How much charge puts SiF²²⁺'s 1sσ level at −175.78125?

An electron in ℝ³ has H = −½Δ − λ(14/r_A + 9/r_B) in atomic units, with A and B fixed 0.08 apart. 1sσ is the lowest level with axial angular momentum 0. We enclose the coupling λ at which its energy is −175.78125.

Bounds are rounded outwards (lower ones down, upper ones up), and the denominator ⟨P·WP⟩ is rounded down. Gaps come from the printed bounds.

Put ξ = (r_A+r_B)/0.08, η = (r_B−r_A)/0.08 and ψ = e^(−0.75ξ)P(ξ,η). Times 2r_Ar_B, the equation becomes LP = λWP, with W = 1.84ξ + 0.4η ≥ 1.44 and
LP = −(ξ²−1)(P_ξξ − 1.5P_ξ) − 2ξ(P_ξ − 0.75P) − (1−η²)(P_ηη − 0.5625P) + 2ηP_η.
L is symmetric for the weight e^(−1.5ξ), under which ξ and η are independent, with ⟨ξ⟩ = 5/3, ⟨ξ²⟩ = 29/9, ⟨ξ³⟩ = 67/9, ⟨ξ⁴⟩ = 563/27, ⟨η²⟩ = 1/3, ⟨η⁴⟩ = 1/5, ⟨η⁶⟩ = 1/7 and ⟨η⁸⟩ = 1/9.

λ is the lowest eigenvalue of this problem, and Temple's bound needs a floor ρ under the second. The values of 1/λ are the eigenvalues of the attraction relative to −½Δ + 175.78125. For one charge Z they are (4/75)Z times 1 (once), 1/2, 1/3, …, from hydrogen's levels at m = 0. By Weyl's inequality, the sum's second is at most A's second plus B's first. So 1/λ₂ ≤ (56/75)(1/2) + (12/25)(1), and ρ = 75/64 will do. Adding the two top ones already gives λ ≥ 75/92.

L acts as
L(1) = 0.5625 + 1.5ξ − 0.5625η²,
L(η) = 2.5625η + 1.5ξη − 0.5625η³,
L(η²) = −2 + 6.5625η² + 1.5ξη² − 0.5625η⁴,
L(ξ) = −1.5 − 1.4375ξ + 3ξ² − 0.5625ξη²,
so P = 23 + ξ + 5η + 3η² has LP = 5.4375 + 33.0625ξ + 12.8125η + 3ξ² + 7.5ξη + 6.75η² + 3.9375ξη² − 2.8125η³ − 1.6875η⁴ and WP = 42.32ξ + 9.2η + 1.84ξ² + 9.6ξη + 2η² + 5.52ξη² + 1.2η³.
Then ⟨P·LP⟩/⟨P·WP⟩ ≈ 1971.287/2127.982, the mean, is between 0.92636 and 0.92637, so λ ≤ 0.92637. The residual f = LP − 0.93WP is
5.4375 − 6.2951ξ + 4.2565η + 1.2888ξ² − 1.428ξη + 4.89η² − 1.1961ξη² − 3.9285η³ − 1.6875η⁴.
Averaged over η, f² is about 47.919 − 92.639ξ + 62.961ξ² − 17.254ξ³ + 1.6610ξ⁴, and its exact coefficients give ⟨f²⟩ ≤ 2.59. The variance is at most ⟨f²/W⟩/⟨P·WP⟩, and W ≥ 1.44 puts that under 2.59/(1.44×2127.982) ≤ 0.000846. Temple's bound, mean − variance/(ρ − mean), is λ ≥ 0.92636 − 0.000846/(75/64 − 0.92637) ≥ 0.9229.

Goerisch's device recovers what W ≥ 1.44 wastes: for any polynomial w, ⟨f²/W⟩ ≤ 2⟨fw⟩ − ⟨Ww²⟩ + ⟨(f−Ww)²⟩/1.44. From 1.80 at w = 0, the best w of degrees (0,1) in ξ and η gives 1.59 (λ ≥ 0.92331), (1,2) gives 1.32 (λ ≥ 0.92383), (1,4) gives 1.20 (λ ≥ 0.92406), (2,6) gives 0.836 (λ ≥ 0.92475) and (4,8) gives 0.718 (λ ≥ 0.92498).

At w = 0, dropping any term but the 23 from 23 + ξ + 5η + 3η² leaves [0.884, 0.935] without 5η, [0.893, 0.929] without 3η² and [0.908, 0.928] without ξ.

Lehmann's method maximizes Temple's bound over all P of given degrees in ξ and η, still with ρ = 75/64. The small w has the same degrees as P, and the large w, which the gap refers to, one more in ξ and two more in η. Each row raises whichever degree turns out to help more.
degrees | λ ≥ (small w) | λ ≥ (large w) | λ ≤ | gap/λ | time
(0,0) | 0.851 | 0.889 | 0.938 | 5.3% | 1 ms
(0,1) | 0.883 | 0.904 | 0.930 | 2.8% | 2 ms
(0,2) | 0.9137 | 0.9196 | 0.9276 | 0.86% | 3 ms
(1,2) | 0.9244 | 0.9252 | 0.9264 | 0.13% | 7 ms
(2,2) | 0.92553 | 0.92585 | 0.92625 | 0.043% | 10 ms
(2,3) | 0.92596 | 0.92607 | 0.92623 | 0.017% | 30 ms
(3,3) | 0.926147 | 0.926178 | 0.926222 | 0.0048% | 40 ms
(4,3) | 0.926186 | 0.926201 | 0.926221 | 0.0022% | 70 ms
(4,4) | 0.9262067 | 0.9262118 | 0.9262201 | 0.00090% | 0.1 s

By scaling, charges 14 and 9 at the distance 0.08λ have the energy (−175.78125)/λ². By the virial theorem, distance times energy falls as they part, so SiF²²⁺ at 0.08 has 1sσ below (−175.78125)/0.926221 ≤ −189.7.